Bosons with frustrated hopping on the square lattice with diagonals at fixed chemical potential: moment bootstrap

Each site of the infinite square lattice with diagonals (both diagonals of every square are bonds) holds any number of bosons, n = b†b. A site has 4 side bonds and 4 diagonal bonds.
H = Σ_side (b_i†b_j + h.c.) + 3 Σ_diagonal (b_i†b_j + h.c.) + 20 Σ n_i(n_i − 1) − 55 Σ n_i.
Bound e, the lowest energy per site over all particle numbers.

Bounds and proved ranges are rounded outwards (lower ends down, upper ends up). Gaps come from the rounded bounds.

For a first lower bound, dropping (b_i + b_j)†(b_i + b_j) ≥ 0 from every bond leaves 20n(n − 1) − 71n on each site. For n = 0, 1, 2, … this convex function starts 0, −71, −102, −93, −44, so e ≥ −102.

Trial states give the upper bounds −78.08 from a mean-field product with ⟨n⟩ = 2.05 and |⟨b⟩| = 1.20; −78.35 from a product of clusters of 4 and 2 sites.

The bootstrap works with the moments of a large periodic lattice's ground state, which stays a ground state when averaged over the space group, complex conjugation and the global phase. Let 1 be a neighbour of site 0 across a side bond and 2 be a neighbour across a diagonal bond, and average over the choices. Then
e = −55⟨n⟩ + 20⟨b†²b²⟩ + 4⟨b₀†b₁⟩ + 12⟨b₀†b₂⟩.
Minimizing this under constraints that the ground state obeys gives a lower bound. For any operators O, the matrix ⟨O†O′⟩ is positive (positivity), and ⟨[H, O]⟩ = 0 (stationarity). As no O can lower the energy, the matrix G(O, O′) = ½⟨O†[H, O′] + O′†[H, O]⟩ is positive too (stability). For example,
G(b, b) = 55⟨n⟩ − 40⟨b†²b²⟩ − 4⟨b₀†b₁⟩ − 12⟨b₀†b₂⟩
G(b†, b†) = −55 + 25⟨n⟩ + 40⟨b†²b²⟩ + 4⟨b₀†b₁⟩ + 12⟨b₀†b₂⟩
G(n, n) = −4⟨b₀†b₁⟩ − 12⟨b₀†b₂⟩
G(b², b²) = 70⟨b†²b²⟩ − 80⟨b†³b³⟩ − 8⟨b₀†²b₀b₁⟩ − 24⟨b₀†²b₀b₂⟩
G(b†b², b†b²) = 15⟨b†²b²⟩ − 65⟨b†³b³⟩ − 40⟨b†⁴b⁴⟩ − 8⟨b₀†²b₀b₁⟩ − 24⟨b₀†²b₀b₂⟩ − 4⟨b₀†³b₀²b₁⟩ − 12⟨b₀†³b₀²b₂⟩
G(b†², b†²) = −140 + 200⟨n⟩ + 410⟨b†²b²⟩ + 80⟨b†³b³⟩ + 16⟨b₀†b₁⟩ + 48⟨b₀†b₂⟩ + 8⟨b₀†²b₀b₁⟩ + 24⟨b₀†²b₀b₂⟩
G(b, b†b²) = 15⟨b†²b²⟩ − 40⟨b†³b³⟩ − 4⟨b₀†²b₀b₁⟩ − 12⟨b₀†²b₀b₂⟩

The first rung is positivity for the operators 1, b₀², b₀³, and b, b† and n on site 0 and its 8 neighbours. Later rungs add stationarity and stability, which grow with the moments in use, and these groups of operators with their adjoints (not counting any that the first rung has):
hops (16 operators): b_i†b_j, n_j on bonds at site 0
far (32 operators): b within two steps
cubics (82 operators): b_i, n_i b_i, n_i b_j, b_i†b_j² on the hops' bonds
pairs (33 operators): b_i², b_i b_j there
quartics (49 operators): b_i†²b_i², b_i†²b_i b_j, n_i n_j there
integers: ⟨O†(n₀ − m)(n₀ − m − 1)O′⟩ is positive, for m = 0…3 and O of degree 2 or less
Each dual certificate is checked in interval arithmetic. Its residual is controlled by a priori bounds ⟨b†ᵏbᵏ⟩ ≤ 2.8, 5.0, 6.8, 6.8, … for k = 1, 2, …, which follow from G(bᵏ, bᵏ) ≥ 0.

Each row keeps the earlier constraints. Where there was a choice, the first column shows the gap that each candidate would leave, and the best was taken. Gaps to −78.35 are relative to the size of the best trial state's hopping energy, which is 17.5.
gap if added | added | moments | largest matrix | e ≥ | gap | seconds (other candidates excluded)
– | first rung | 13 | 10 | −94.62 | 93% | 0.03
– | stationarity and stability | 22 | 10 | −94.62 | 93% | 0.03
hops 22%, far 93%, cubics 38%, pairs 93%, quartics 58%, integers 89% | hops | 165 | 26 | −82.23 | 22% | 0.2
far 22%, cubics 17%, pairs 19%, quartics 14%, integers 22% | quartics | 446 | 75 | −80.83 | 14% | 0.9
far 14%, cubics 13%, pairs 14%, integers 14% | cubics | 1184 | 75 | −80.60 | 13% | 9
far 10%, pairs 13%, integers 13% | far | 1524 | 75 | −80.16 | 10% | 16
pairs 10%, integers 10% | integers | 1524 | 75 | −80.14 | 10% | 15
– | pairs | 1524 | 75 | −80.13 | 10% | 17
The last rung has 128 stationarity equations. Its gap is 20% without stability, 17%* without quartics, 14% without cubics, 14% without hops, 13% without far, 11% without stationarity and still 10% without integers or without pairs. An asterisk means that the solver stalled short of the optimum, and the entry is the best that was certified with those constraints or some of them.

Some optimal moments of the first and last rungs follow. They are uncertified, and quantities at an optimum use their unrounded values. Extremizing a moment on the last rung, with the energy held below the best trial state's, proves a range for it. A dash marks a first-rung moment that isn't in e, or a range that wasn't calculated.
moment | first rung | last rung | proved range
⟨n⟩ | 2.18 | 2.06 | 1.89 to 2.22
⟨b†²b²⟩ | 2.56 | 2.57 | 2.02 to 3.06
⟨b₀†b₁⟩ | 0.00 | −0.03 | −0.21 to 0.12
⟨b₀†b₂⟩ | −2.175 | −1.496 | –
⟨n₀n₁⟩ | – | 4.252 | –
⟨b†³b³⟩ | – | 1.399 | –
At the last optimum, G(b, b†b²)² ≤ G(b, b) G(b†b², b†b²) reads 12.3² ≤ 28.8 × 18.1. The bounds leave open whether the density is exactly 2. In all, −80.13 ≤ e ≤ −78.35. Fitted to the last rung's moments, the operator A ≈ b₀ + 1.97n₀b₀ + 0.82 Σ_side b_j + 1.09 Σ_diagonal b_j − 0.26n₀ Σ_side b_j − 0.32n₀ Σ_diagonal b_j + 0.36 Σ_side n_j b_j + 0.36 Σ_diagonal n_j b_j has ⟨A†A⟩ = 0.096 before rounding, against 2.1 for its first term alone, so its square is a nearly tight constraint.

With stationarity, stability, hops, quartics and cubics added, at other chemical potentials:
coefficient of Σ n | e ≥ | trial state's e | ⟨n⟩
−35 | −44.34 | −42.33 | 1.29 to 1.79
−45 | −61.24 | −59.03 | 1.55 to 2.04
−65 | −102.51 | −100.15 | 2.08 to 2.53
−75 | −126.98 | −124.49 | 2.34 to 2.78